Weighted clusters for the SU(3) Heisenberg model on the bilayer ruby lattice, J = (1, 1, 1)

SU(3) spins, each with three colours, sit on the infinite bilayer ruby lattice. Its 2D cell has twelve sites (A1 to A12), and A4(0,1) is A4 shifted by (0,1) cells. Each cell's 30 bonds form three symmetry classes:
class 1, J₁ = 1: A1–A3, A1–A9, A2–A4, A2–A5, A3–A9, A4–A5, A6–A8, A6–A12, A7–A10, A7–A11, A8–A12, A10–A11 (in a layer, making triangles)
class 2, J₂ = 1: A1–A2, A1–A4(0,1), A2–A9(−1,0), A3–A4(1,0), A3–A5, A5–A9(0,−1), A6–A10(1,0), A6–A11, A7–A8, A7–A12(−1,0), A8–A10(0,1), A11–A12(0,−1) (in a layer, making hexagons)
class 3, J₃ = 1: A1–A8, A2–A7, A3–A6, A4–A10, A5–A11, A9–A12 (rungs, making dimers)
H = Σ J Pᵢⱼ counts each bond once. Pᵢⱼ swaps two sites' colours. Bound the ground-state energy per site, e.

Bounds are rounded outwards (lower ones down, upper ones up), and a tiny safety margin can shift even round values. Unless stated otherwise, gaps and percentages come from the printed numbers.

Let p₁, p₂, p₃ be the means of ⟨P⟩ over each class. Then e = p₁ + p₂ + 0.5 p₃. The contents of Young diagrams with at most three rows show 2p₁ + 2p₂ + p₃ ≥ −2 on a five-arm star (A1, A2, A3, A8, A9, A4(0,1)). Multiplying by 0.5 gives e ≥ −1.0000.

Any state bounds e from above. These repeat a unit along the given cell vectors, perhaps with commuting or disjoint gates on top, so that interval arithmetic can evaluate them on the infinite lattice.
optimized unit | repeated by | e ≤
twelve unentangled spins | (1,0) (0,1) | 10⁻⁶
two 6-site clusters | (1,0) (0,1) | −0.6009
two 10-site and one 4-site cluster joined by eight 3-site gates | (1,0) (1,−2) | −0.6182

For Anderson's cluster bound, spread one cell's total couplings, 12 for p₁, 12 for p₂ and 6 for p₃, over the matching terms in a cluster, to make an operator W. Averaged over its symmetry copies, ⟨W⟩ = 12e in the ground state, so e ≥ λ/12 for its lowest eigenvalue λ. The weights can be tuned, and other terms added with weights that cancel over equivalent places, since neither changes that average. These are four of 28 clusters tried with tuned weights, each the best trade-off of bound and simplicity in its size range, except III, picked as a weaker contrast:
I, a square with three of its twelve neighbours: A1, A2, A7, A8, A5, A11, A3
II, a class-3 bond with seven of its eight neighbours: A1, A8, A3, A6, A9, A12, A4(0,1), A10(0,1), A2
III, A1 with four of its five neighbours and four further sites: A1, A3, A9, A2, A4(0,1), A6, A12, A2(1,0), A4(1,0)
IV, a class-3 bond with its eight neighbours and one further site: A1, A8, A3, A6, A9, A12, A4(0,1), A10(0,1), A2, A7, A5

The table has certified lower bounds on e, with the number of free weights in brackets. The gap is from a row's best bound to the best trial state's energy, relative to 1.4515, that state's depth below the infinite-temperature energy 5/6.
cluster | sites | bonds by class | equal weights | tuned weights | added pair terms | added three-site terms | gap | seconds
I | 7 | 3+3+3 | −1.2955 | −1.1663 (6) | −1.1155 (14) | −1.0601 (42) | 30% | 0.5
II | 9 | 6+3+4 | −1.3145 | −1.0001 (10) | −0.9983 (25) | −0.9624 (82) | 24% | 6
III | 9 | 5+4+2 | −1.4063 | −1.3351 (4) | −1.3089 (8) | −1.3017 (20) | 47% | 1
IV | 11 | 7+5+5 | −1.1852 | −0.9871 (14) | −0.9570 (42) | not run | 23% | 12
On IV, tuned weights close 35% of the gap from −1.1852 and added pair terms 5.3%. The 7 sites of I beat the 9 of III by 0.2416.

Number the sites of IV from 1 to 11. Each row's terms share its weight evenly.
for | terms | equal weight | mean in a ground state of that W | tuned weight
p₁ | 1–3 | 12/7 | −0.203 | 3.11
p₁ | 1–5 | 12/7 | −0.492 | 2.91
p₁ | 2–4 | 12/7 | −0.439 | 2.68
p₁ | 2–6 | 12/7 | −0.446 | 2.54
p₁ | 3–5 | 12/7 | −0.810 | 0.37
p₁ | 4–6 | 12/7 | −0.863 | 0.09
p₁ | 9–11 | 12/7 | −0.482 | 0.3
p₂ | 1–7 | 2.4 | −0.617 | 3.15
p₂ | 1–9 | 2.4 | −0.426 | 3.03
p₂ | 2–8 | 2.4 | −0.519 | 2.51
p₂ | 2–10 | 2.4 | −0.503 | 2.72
p₂ | 3–11 | 2.4 | −0.676 | 0.59
p₃ | 1–2 | 1.2 | 0.258 | 5.26
p₃ | 3–4 | 1.2 | −0.043 | 0.32
p₃ | 5–6 | 1.2 | −0.080 | 0.22
p₃ | 7–8 | 1.2 | −0.572 | 0
p₃ | 9–10 | 1.2 | −0.594 | 0.2
Equal weights let p₁ be −0.863 on 4–6 but −0.203 on the equivalent 1–3. Tuning gives these two terms the weights 0.090 and 3.1, and both means become −0.436 in a mixture of the tuned W's lowest states. For the Young diagrams [4,4,3], [5,3,3], [5,4,2], [6,3,2], [7,2,2], W's lowest levels are −11.8452, −11.8451, −11.5958, −11.5267, −10.8163, and no other sector goes below the least of them. With these rounded weights, interval Cholesky factorization proves W ≥ −11.8453, so e ≥ −0.9872. The table's −0.9871 comes from a separate certificate, with the weights tuned to seven decimals.

That optimum still tells apart operators that the lattice makes equivalent. Added terms equalize the sets (a), (b) and (c) in turn, each the best of up to four tried, using 14 of the 28 further free weights.
set | added terms | mean just before its turn | weight
(a) | P on 1–4 | 0.627 | 0.17
(a) | P on 1–6 | 0.460 | 0.01
(a) | P on 2–3 | 0.456 | 0.15
(a) | P on 2–5 | 0.618 | 0.26
(a) | P on 3–6 | 0.463 | −0.26
(a) | P on 4–5 | 0.076 | −0.01
(a) | P on 10–11 | −0.233 | −0.32
(b) | P on 1–8 | 0.489 | 0.05
(b) | P on 1–10 | 0.539 | 0.06
(b) | P on 2–7 | 0.549 | 0.13
(b) | P on 2–9 | 0.502 | 0.11
(b) | P on 4–11 | −0.114 | −0.35
(c) | P on 3–7 | 0.516 | 0.04
(c) | P on 4–8 | 0.377 | 0
(c) | P on 5–9 | 0.533 | 0.02
(c) | P on 5–11 | −0.142 | −0.05
(c) | P on 6–10 | 0.364 | −0.01
The 17 earlier weights are now 3.9, 2.13, 2.26, 1.99, 0.19, 0, 1.53, 2.19, 3.87, 1.98, 2.27, 1.69, 4.27, 0.87, 0.08, 0.04, 0.74. With this rounding, W ≥ −11.5257, so e ≥ −0.9605, a gain of 0.0267. With unrounded weights, the three steps bring 67.7%, 25.7% and 6.6% of the gain. The table's −0.9570 comes from a separate certificate, with all 42 free weights tuned to seven decimals.

The best lower bound is the table's entry for IV with added pair terms, whose certificate isn't printed. So −0.9570 ≤ e ≤ −0.6182, which is 0.6182 to 0.9570 below the unentangled state's 0.
uncertified mean | optimum of cluster IV | best trial state | difference × coefficient in e
p₁ | −0.4534 | −0.6073 | −0.1539
p₂ | −0.4365 | −0.0274 | 0.4091
p₃ | −0.1340 | 0.0329 | 0.0835
The last column adds up to 0.3387, which differs from cluster IV's gap of 0.3388 owing to rounding.

Retuning cluster II, without added terms, at other values of J₂ gives these bounds, beside its uncertified means:
J₂ | e ≥ | p₁ | p₂ | p₃
0.25 | −0.8809 | −0.87 | 0.09 | −0.06
0.5 | −0.8836 | −0.77 | −0.10 | −0.12
0.75 | −0.9255 | −0.68 | −0.22 | −0.16
1.25 | −1.1442 | −0.26 | −0.65 | −0.16
1.5 | −1.3205 | −0.15 | −0.76 | −0.06
2 | −1.7332 | −0.01 | −0.87 | 0.05
Used as a trial state at another J₂, the original ground state has energy e + (p₂)(J₂ − 1), which can't be below that row's bound. Since e ≤ −0.6182, J₂ = 0.25 gives p₂ ≤ (−0.8809 + 0.6182)/(−0.75) ≤ 0.351.